Bounds on ground-state correlations in the attractive Hubbard model on the triangular lattice at n = 1

Spin-½ electrons move on an infinite two-dimensional lattice. The bond vectors, in the lattice basis, are (1,0), (0,1), (1,1). Each site has six bonds.

  H = −Σ_bonds t T_ij + Σ_sites U d_i,

with T_ij = Σ_σ (c†_iσ c_jσ + h.c.), n_i = n_i↑ + n_i↓ and d_i = n_i↑ n_i↓. Here t = 1 and U = −6. There is n = 1 electron per site, and e is the ground-state energy per site. What can be proved about ⟨d(00)⟩ and ⟨T(00,01)⟩ and about other local means, in any ground state averaged over the translations and point symmetries of H? Sites are named by position, so 10 is the site at (1,0).

Bounds and proved ranges are rounded outwards (lower ends down, upper ends up), and a tiny safety margin can shift even round values. Percentages and ratios come from the printed numbers.

Averaging also over spin rotations changes none of the means bounded here. The state's expectation values (moments) have the given density, and obey four more kinds of constraint. Minimizing and maximizing a mean over all symmetric moments that do so is a semidefinite program, whose dual certifies the range.

Positivity: ⟨O†O⟩ ≥ 0 for every O on one bond, and for all linear combinations of the following. Operators are taken from windows: those of radius 0 to 3, counted in bonds, around the sites 00 01 10 11 hold 4, 14, 30 and 52 sites. The largest supplies c_i; b_i. That of radius 0 supplies S_i; {n_i, n_i²}; c_i c_i; c†_i c_j; c_i c_j; ñ_i c_j; S_i c_j; c†_i c_j c_j; S_i S_j; S_i c_l; ñ_i c_l; S_i b_j. Here a pair i, j is a bond; l is two bonds from i; ñ_i = n_i − 1; b_iσ = (2n_i,−σ − 1)c_iσ; S is the spin. Adjoints and all spin components are included. Positivity is also imposed for all O on the sites 00 01 10 11. These involve 694 moments and give e ≥ −4.071.

Energy: a ground state lies below every trial state. Uncorrelated sites, filled at random so as to minimize just the on-site terms, have energy −3. A BCS state (on-site pair amplitudes up to 0.39) gives e ≤ −3.833. Separate strips holding 5/6 of the bonds, in matrix-product states of bond dimension 120, give e ≤ −3.761. So the moments' energy is held below −3.833.

Stationarity: ⟨[H, O]⟩ = 0 for every number-conserving O. A search among O of low degree gave seven independent equations with no new moments, raising the bound to −4.069. An example follows. We write P_ij = c†_i↑ c†_i↓ c_j↓ c_j↑ + h.c., X_ij = Σ_σ (c†_iσ c_jσ + h.c.) n_i,−σ, Y_ij = Σ_σ (c†_iσ c_jσ + h.c.)(n_i,−σ − n_j,−σ)², S_ij = ½ c†_i σ c_j + h.c. (σ being the Pauli matrices) and R_kij = c†_k↑ c†_k↓ (c_i↓ c_j↑ + c_j↓ c_i↑) + h.c.
O = Σ_σ n_i,−σ c†_iσ c_jσ − h.c., with i = 21, j = 11, gives after merging equivalent terms
  4⟨d(11)⟩ − ⟨n(11) n(21)⟩ + 4⟨S(11)·S(21)⟩ + 2⟨P(11,21)⟩ + 2⟨X(11,21)⟩ − 3⟨Y(11,21)⟩ + 2⟨X(12,21)⟩ + ⟨X(01,21)⟩ − ⟨n(11) T(21,22)⟩ + 4⟨S(11)·S(21,22)⟩ + 2⟨R(11,21,22)⟩ − ⟨n(21) T(11,20)⟩ + 4⟨S(21)·S(11,20)⟩ + 2⟨R(21,11,20)⟩ − 0.5⟨n(21) T(11,31)⟩ + 2⟨S(21)·S(11,31)⟩ + ⟨R(21,11,31)⟩ = 0.
Without stationarity, the moments found at the lowest and highest ⟨d(00)⟩ make it −0.96 and 1.23.

Stability: the state is a ground state of H − μN for some chemical potential μ, so ⟨O†[H − μN, O]⟩ ≥ 0. This is imposed for linear combinations of one-site operators from the window of radius 0. Since μ is unknown, they have to conserve N. For Hermitian O it is the sum rule ⟨[O, [H, O]]⟩ ≥ 0:
  O = d(00) gives 6⟨X(00,01)⟩ ≥ 0;
  O = n(00) gives 6⟨T(00,01)⟩ ≥ 0.

The table has the proved ranges as constraints are added, and then as some are weakened again.
constraints | ⟨d(00)⟩ | ⟨T(00,01)⟩ | seconds
single bonds and energy | 0.048 to 0.498 | 0.282 to 2.000 | <0.1
positivity and energy | 0.309 to 0.471 | 0.337 to 0.659 | 11
+ stationarity | 0.317 to 0.454 | 0.370 to 0.644 | 12
+ stability | 0.317 to 0.454 | 0.370 to 0.644 | 11
no energy ceiling | 0.000 to 0.501 | −0.001 to 0.656 | 8
no energy ceiling and no stability | 0.000 to 0.501 | −0.657 to 0.656 | 11
For ⟨d(00)⟩, stationarity narrows the range by 15%. With no ceiling it is 3.7 times as wide. For ⟨T(00,01)⟩, stationarity narrows the range by 15%. With no ceiling it is 2.4 times as wide, and there stability cuts 50% of the range.

With all constraints, the proved ranges are these, beside uncertified values.
mean | bonds apart | proved range | best trial state
⟨d(00)⟩ | 0 | 0.317 to 0.454 | 0.400
⟨T(00,01)⟩ | 1 | 0.370 to 0.644 | 0.479
⟨T(01,10)⟩ | 2 | −0.313 to 0.154 | −0.087
⟨S(00)·S(01)⟩ | 1 | −0.062 to 0.005 | −0.022
⟨S(01)·S(10)⟩ | 2 | −0.103 to 0.046 | −0.001
⟨n(00) n(01)⟩ | 1 | 0.685 to 1.452 | 0.973
⟨n(01) n(10)⟩ | 2 | 0.273 to 1.778 | 1.000
⟨P(00,01)⟩ | 1 | −0.186 to 0.528 | 0.328

The sign of the spin correlation is left open for ⟨S(00)·S(01)⟩ and ⟨S(01)·S(10)⟩. The energy itself is known to 28% of the 0.833 gained over the uncorrelated sites: −4.069 ≤ e ≤ −3.833.